Onsager's bound for 30 ions in a round harmonic trap

30 classical point ions move in three dimensions: 10 of kind A (charge q = 1, stiffness s = 1) and 20 of kind B (charge q = 1, stiffness s = 6). A pair at distance r has the energy qq′/r, and the trap gives each particle qsρ²/2, where ρ is its distance from the centre. A charge 10 of the same sign is fixed at the centre. Enclose the lowest energy E₀.

Bounds are rounded outwards (lower ones down, upper ones up). Percentage gaps come from the printed bounds.

Onsager's idea is to smear each charge over a ball of radius a. By Newton's theorem that can only lower the repulsions, and it adds the self-energy 3q²/(5a). The result is a charged fluid, whose energy is convex in its density, so it can't lie below the fluid's equilibrium.

The fluid. A layer that encloses the charge y balances at ρ³ = y/s, and adds (3/2)(sy²)^(1/3) per unit charge, whose integral is 0.9(sy⁵)^(1/3). Stiffer kinds lie inside, with empty gaps between them.
kind | y | ρ | energy
B | 10 to 30 | 1.186 to 1.71 | 397.78
A | 30 to 40 | 3.107 to 3.42 | 160.38
The total is 558.16.

Smearing also raises a particle's trap energy by (3/10)qsa². The two costs are least at a³ = q/s, when the ball has the fluid's density, and then total 0.9q²/a. The table uses the unrounded a.
kind | a | cost each | cost in all
A | 1 | 0.9 | 9.00
B | 0.5503 | 1.63541 | 32.71
Subtracting 41.71 gives E₀ ≥ 516.45.

The best of 300 numerical descents gives 516.45 ≤ E₀ ≤ 523.20. Its particles lie at these ρ:
kind | fluid | crystal | 2a | median distance to the nearest particle of any kind
A | 3.11–3.42 | 10 at 3.21 | 2.00 | 2.05
B | 1.19–1.71 | 20 at 1.43 | 1.10 | 1.13

No two balls overlap in it, so the whole gap is the smeared crystal's energy above the fluid's. Relative to the correlation energy, 34.96, by which the crystal undercuts the 558.16 of the fluid, the gap is 19%. Other shapes, each at its best size, do no better:
smearing | lower bound | gap
hollow spheres | 514.36 | 25%
Gaussian clouds | 515.03 | 23%
balls of one radius, 0.613 | 514.13 | 26%

By the virial theorem the trap holds a third of E₀, so in any ground state its energy is between 172.15 and 174.40.